Weighted clusters for the spin-1/2 XY model on the frustrated bilayer square lattice, J = (1, 0.5, 0.4), Δ = 0

Spins 1/2 sit on the infinite frustrated bilayer square lattice. Its 2D cell has two sites (A1, A2), and A1(1,0) is A1 shifted by (1,0) cells. Each cell's nine bonds form three symmetry classes:
class 1, J₁ = 1: A1–A1(1,0), A1–A1(0,1), A2–A2(1,0), A2–A2(0,1) (in a layer, making separate nets)
class 2, J₂ = 0.5: A1–A2 (rungs, making dimers)
class 3, J₃ = 0.4: A1–A2(1,0), A1–A2(−1,0), A1–A2(0,1), A1–A2(0,−1) (diagonals between the layers, making separate nets)
H = Σ J (SˣᵢSˣⱼ + SʸᵢSʸⱼ + Δ SᶻᵢSᶻⱼ) counts each bond once, with Δ = 0 and ħ = 1. Bound the ground-state energy per site, e.

Bounds are rounded outwards (lower ones down, upper ones up). Gaps and percentages come from the printed numbers.

Let t₁, t₂, t₃ be the means of ⟨SˣSˣ + SʸSʸ⟩ over each class and z₁, z₂, z₃ those of ⟨SᶻSᶻ⟩ over each class. Then e = 2t₁ + 0.25 t₂ + 0.8 t₃. One bond splits by its total Sᶻ, with levels −0.5, 0.5, 0 in class 1; −0.25, 0.25, 0 in class 2; −0.2, 0.2, 0 in class 3. Term by term, e ≥ −2 × 0.5 − (1/2) × 0.25 − 2 × 0.2 = −1.5250.

Any state bounds e from above. These repeat a unit along the given cell vectors, perhaps with commuting or disjoint gates on top, so that interval arithmetic can evaluate them on the infinite lattice.
optimized unit | repeated by | e ≤
four unentangled spins | (1,1) (1,−1) | −0.6375 + 10⁻⁶
four spins with 18 commuting gates exp(−iθSᶻSᶻ), one a bond, in local axes | (1,1) (1,−1) | −0.6702
one 16-site cluster | (2,−2) (1,3) | −0.6601
one 16-site cluster joined by four 4-site gates | (2,2) (2,−2) | −0.6718

For Anderson's cluster bound, spread one cell's total couplings, 4 for t₁, 0.5 for t₂, 1.6 for t₃, 0 for z₁, 0 for z₂ and 0 for z₃, over the matching terms in a cluster, to make an operator W. Averaged over its symmetry copies, ⟨W⟩ = 2e in the ground state, so e ≥ λ/2 for its lowest eigenvalue λ. The weights can be tuned, and other terms added with weights that cancel over equivalent places, since neither changes that average. These are six of 50 clusters tried with tuned weights, each the best trade-off of bound and simplicity in its size range, except III, picked as a weaker contrast:
I, a class-1 square with one of its 20 neighbours: A1, A1(1,0), A1(1,1), A1(0,1), A2(0,1)
II, a triangle with four of its 13 neighbours: A1, A2, A2(1,0), A2(0,1), A2(0,−1), A1(0,1), A1(0,−1)
III, a class-1 square with four of its 20 neighbours: A1, A1(1,0), A1(1,1), A1(0,1), A2, A2(1,0), A2(0,1), A2(1,1)
IV, A1 with eight of its nine neighbours: A1, A1(1,0), A1(−1,0), A1(0,1), A1(0,−1), A2(1,0), A2(−1,0), A2(0,1), A2(0,−1)
V, a class-1 bond with ten of its 14 neighbours: A1, A1(1,0), A2, A2(1,0), A1(−1,0), A1(2,0), A2(−1,0), A2(2,0), A1(0,1), A1(0,−1), A1(1,1), A1(1,−1)
VI, a class-1 bond with twelve of its 14 neighbours: A1, A1(1,0), A2, A2(1,0), A1(−1,0), A1(2,0), A1(0,1), A1(0,−1), A1(1,1), A1(1,−1), A2(0,1), A2(0,−1), A2(1,1), A2(1,−1)

The table has certified lower bounds on e, with the number of free weights in brackets. The gap is from a row's best bound to the best trial state's energy, relative to that energy's magnitude, 0.6718.
cluster | sites | bonds by class | equal weights | tuned weights | added pair terms | added four-site terms | gap | seconds
I | 5 | 4+1+2 | −0.8131 | −0.8114 (2) | −0.8103 (4) | −0.8103 (6) | 21% | 0.1
II | 7 | 5+3+5 | −0.7750 | −0.7579 (10) | −0.7575 (12) | −0.7563 (50) | 13% | 0.5
III | 8 | 8+4+8 | −0.7838 | none free | none free | none free | 17% | 0.5
IV | 9 | 4+4+4 | −0.7288 | none free | −0.7288 (4) | −0.7288 (49) | 8.5% | 1
V | 12 | 12+4+10 | −0.7404 | −0.7142 (18) | −0.7129 (32) | not run | 6.1% | 5
VI | 14 | 16+6+16 | −0.7294 | −0.7063 (22) | −0.7056 (42) | not run | 5.0% | 23
On VI, tuned weights close 40% of the gap from −0.7294 and added pair terms 1.2%. The 7 sites of II beat the 8 of III by 0.0275.

Number the sites of IV from 1 to 9. Equal weights put 1 for t₁ on 1–2, 1–3, 1–4, 1–5; 0.125 for t₂ on 2–6, 3–7, 4–8, 5–9; 0.4 for t₃ on 1–6, 1–7, 1–8, 1–9; 0 for z₁ on 1–2, 1–3, 1–4, 1–5; 0 for z₂ on 2–6, 3–7, 4–8, 5–9; 0 for z₃ on 1–6, 1–7, 1–8, 1–9. For total Sᶻ = 1/2, 3/2, 5/2, 7/2, 9/2, W's lowest levels are −1.4576, −1.4148, −1.3111, −1.0567, 0.0000. Interval Cholesky factorization proves W ≥ −1.4576, so e ≥ −0.7288.

The best lower bound is the table's entry for VI with added pair terms, whose certificate isn't printed. So −0.7056 ≤ e ≤ −0.6718, which is 0.0343 to 0.0681 below the unentangled state's −0.6375. Diagonalizing 16 sites with periods (2,2) (2,−2) gives an uncertified −0.7001.
uncertified mean | optimum of cluster VI | best trial state | difference × coefficient in e
t₁ | −0.2797 | −0.2689 | 0.0216
t₂ | 0.2412 | 0.2326 | −0.0022
t₃ | −0.2580 | −0.2402 | 0.0142
z₁ | −0.0373 | −0.0299 | 0.0000
z₂ | 0.0029 | 0.0073 | 0.0000
z₃ | −0.0192 | −0.0066 | 0.0000
The last column adds up to 0.0336, which differs from cluster VI's gap of 0.0338 owing to rounding.

Retuning cluster V, without added terms, at other values of Δ gives these bounds, beside some of its uncertified means:
Δ | e ≥ | z₁ | z₂ | z₃
−0.6 | −0.6618 | −0.03 | 0.0004 | −0.02
−0.4 | −0.6779 | −0.03 | 0.001 | −0.02
−0.2 | −0.6952 | −0.04 | 0.001 | −0.02
0.2 | −0.7353 | −0.04 | 0.005 | −0.03
0.4 | −0.7593 | −0.05 | 0.01 | −0.04
0.8 | −0.8233 | −0.08 | 0.04 | −0.07
Used as a trial state at another Δ, the original ground state has energy e + (2z₁ + 0.25 z₂ + 0.8 z₃)(Δ), which can't be below that row's bound. Since e ≤ −0.6718, Δ = 0.8 gives 2z₁ + 0.25 z₂ + 0.8 z₃ ≥ (−0.8233 + 0.6718)/0.8 ≥ −0.190 and Δ = −0.6 gives 2z₁ + 0.25 z₂ + 0.8 z₃ ≤ (−0.6618 + 0.6718)/(−0.6) ≤ −0.016.